Sobolev-type inequalities for a linear-plus-quadratic potential in two dimensions

(a) A particle in two dimensions has H = −∇² + V with V = r²/4 + 4r (ħ²/2m = 1). E₀ is its lowest energy with angular momentum ℓ = 1. Bound E₀ from below by integrals over the classically allowed region.
(b) As in (a), with ℓ = 2.
(c) As in (a), with ℓ = 3.

Bounds are rounded outwards (lower ones down, upper ones up), and integrals are rounded up. Gaps and percentages come from the rounded numbers as printed.

(a) Writing ψ = re^(iθ)f(r) makes f a radial function in 4 dimensions, with ∇²f = f″ + 3f′/r and weight r³.

On the line, a well −v binds with energy at most κ², where κ^(2p − 1) = Cₚ∫vᵖ, C₁ = 1/2, C₂ = 3/16 and C₃ = 5/36 (Keller's sharp form of Sobolev's inequality). In the variable ln r, H ≥ μ says that the well r²(μ − V) binds with κ ≤ 1. V increases, so for μ = V(R) it is enough that Cₚ∫r^(2p − 1)(μ − V)ᵖ dr over (0, R) is at most 1.

With r = Rs, μ − V = a(1 − s²) + b(1 − s), where a = R²/4 and b = 4R. Let Iₚ = ∫r^(2p − 1)(μ − V)ᵖ over (0, R).

I₁ = R²(a/4 + b/6) = R⁴/16 + 2R³/3. At R = 1.35, with each term rounded up, that is at most 0.208 + 1.641 = 1.849, within the allowed 2, so E₀ ≥ (1/4)·1.35² + 4·1.35 = 9369/1600 > 5.855.

I₂ = R⁴(a²/24 + 11ab/210 + b²/60) = R⁸/384 + 11R⁷/210 + 4R⁶/15. At R = 1.55, with each term rounded up, that is at most 0.087 + 1.126 + 3.698 = 4.911, within the allowed 16/3, so E₀ ≥ (1/4)·1.55² + 4·1.55 = 10881/1600 > 6.800.

I₃ = R⁶(a³/120 + 71a²b/4620 + ab²/105 + b³/504) = R¹²/7680 + 71R¹¹/18480 + 4R¹⁰/105 + 8R⁹/63. At R = 1.49, with each term rounded up, that is at most 0.016 + 0.309 + 2.055 + 4.597 = 6.977, within the allowed 36/5, so E₀ ≥ (1/4)·1.49² + 4·1.49 > 6.515.

Upper bound. The mean energy of any trial state is at least E₀. The state f = e^(−a²r²/2) has ⟨rⁿ⁺²⟩/⟨rⁿ⟩ = (n + 4)/(2a²) and ⟨r⟩ = 3√π/(4a), and kinetic energy 2a². So ⟨H⟩ = 2a² + 1/(2a²) + 3√π/a, which has a minimum near a = 1.16, and a = 7/6 gives E₀ ≤ 49/18 + 18/49 + 18√π/7 < 7.648.

So 6.800 ≤ E₀ ≤ 7.648, a gap of 11% of the height above the bottom of the well. Numerically (uncertified) E₀ ≈ 7.6332. On the same scale the lower bounds 5.855, 6.800 and 6.515 miss it by 23%, 11% and 15%, and the upper by 0.19%.

(b) Writing ψ = r²e^(2iθ)f(r) makes f a radial function in 6 dimensions, with ∇²f = f″ + 5f′/r and weight r⁵.

In the variable ln r, H ≥ μ says that the well r²(μ − V) binds with κ ≤ 2. V increases, so for μ = V(R) it is enough that Cₚ∫r^(2p − 1)(μ − V)ᵖ dr over (0, R) is at most 2^(2p − 1).

With r = Rs, μ − V = a(1 − s²) + b(1 − s), where a = R²/4 and b = 4R.

I₁ = R²(a/4 + b/6) = R⁴/16 + 2R³/3. At R = 1.7, with each term rounded up, that is at most 0.523 + 3.276 = 3.799, within the allowed 4, so E₀ ≥ (1/4)·1.7² + 4·1.7 = 3009/400 > 7.522.

I₂ = R⁴(a²/24 + 11ab/210 + b²/60) = R⁸/384 + 11R⁷/210 + 4R⁶/15. At R = 2.18, with each term rounded up, that is at most 1.33 + 12.26 + 28.63 = 42.22, within the allowed 128/3, so E₀ ≥ (1/4)·2.18² + 4·2.18 = 99081/10000 > 9.908.

I₃ = R⁶(a³/120 + 71a²b/4620 + ab²/105 + b³/504) = R¹²/7680 + 71R¹¹/18480 + 4R¹⁰/105 + 8R⁹/63. At R = 2.15, with each term rounded up, that is at most 1.3 + 17.5 + 80.4 + 124.7 = 223.9, within the allowed 1152/5, so E₀ ≥ (1/4)·2.15² + 4·2.15 = 15609/1600 > 9.755.

Upper bound. The state f = e^(−a²r²/2) has ⟨rⁿ⁺²⟩/⟨rⁿ⟩ = (n + 6)/(2a²) and ⟨r⟩ = 15√π/(16a), and kinetic energy 3a². So ⟨H⟩ = 3a² + 3/(4a²) + 15√π/(4a), which has a minimum near a = 1.10, and a = 9/8 gives E₀ ≤ 243/64 + 16/27 + 10√π/3 < 10.298.

So 9.908 ≤ E₀ ≤ 10.298, a gap of 3.8% of the height above the bottom of the well. Numerically (uncertified) E₀ ≈ 10.2801. On the same scale the lower bounds 7.522, 9.908 and 9.755 miss it by 27%, 3.6% and 5.1%, and the upper by 0.17%.

(c) Writing ψ = r³e^(3iθ)f(r) makes f a radial function in 8 dimensions, with ∇²f = f″ + 7f′/r and weight r⁷.

In the variable ln r, H ≥ μ says that the well r²(μ − V) binds with κ ≤ 3. V increases, so for μ = V(R) it is enough that Cₚ∫r^(2p − 1)(μ − V)ᵖ dr over (0, R) is at most 3^(2p − 1).

With r = Rs, μ − V = a(1 − s²) + b(1 − s), where a = R²/4 and b = 4R.

I₁ = R²(a/4 + b/6) = R⁴/16 + 2R³/3. At R = 1.9, with each term rounded up, that is at most 0.815 + 4.573 = 5.388, within the allowed 6, so E₀ ≥ (1/4)·1.9² + 4·1.9 = 3401/400 > 8.502.

I₂ = R⁴(a²/24 + 11ab/210 + b²/60) = R⁸/384 + 11R⁷/210 + 4R⁶/15. At R = 2.64, with each term rounded up, that is at most 6.2 + 46.9 + 90.3 = 143.4, within the allowed 144, so E₀ ≥ (1/4)·2.64² + 4·2.64 = 7689/625 > 12.302.

I₃ = R⁶(a³/120 + 71a²b/4620 + ab²/105 + b³/504) = R¹²/7680 + 71R¹¹/18480 + 4R¹⁰/105 + 8R⁹/63. At R = 2.65, with each term rounded up, that is at most 16 + 174 + 651 + 819 = 1660, within the allowed 8748/5, so E₀ ≥ (1/4)·2.65² + 4·2.65 = 19769/1600 > 12.355.

Upper bound. The state f = e^(−a²r²/2) has ⟨rⁿ⁺²⟩/⟨rⁿ⟩ = (n + 8)/(2a²) and ⟨r⟩ = 35√π/(32a), and kinetic energy 4a². So ⟨H⟩ = 4a² + 1/a² + 35√π/(8a), which has a minimum near a = 1.06, and a = 13/12 gives E₀ ≤ 169/36 + 144/169 + 105√π/26 < 12.705.

So 12.355 ≤ E₀ ≤ 12.705, a gap of 2.8% of the height above the bottom of the well. Numerically (uncertified) E₀ ≈ 12.6886. On the same scale the lower bounds 8.502, 12.302 and 12.355 miss it by 33%, 3.0% and 2.6%, and the upper by 0.13%.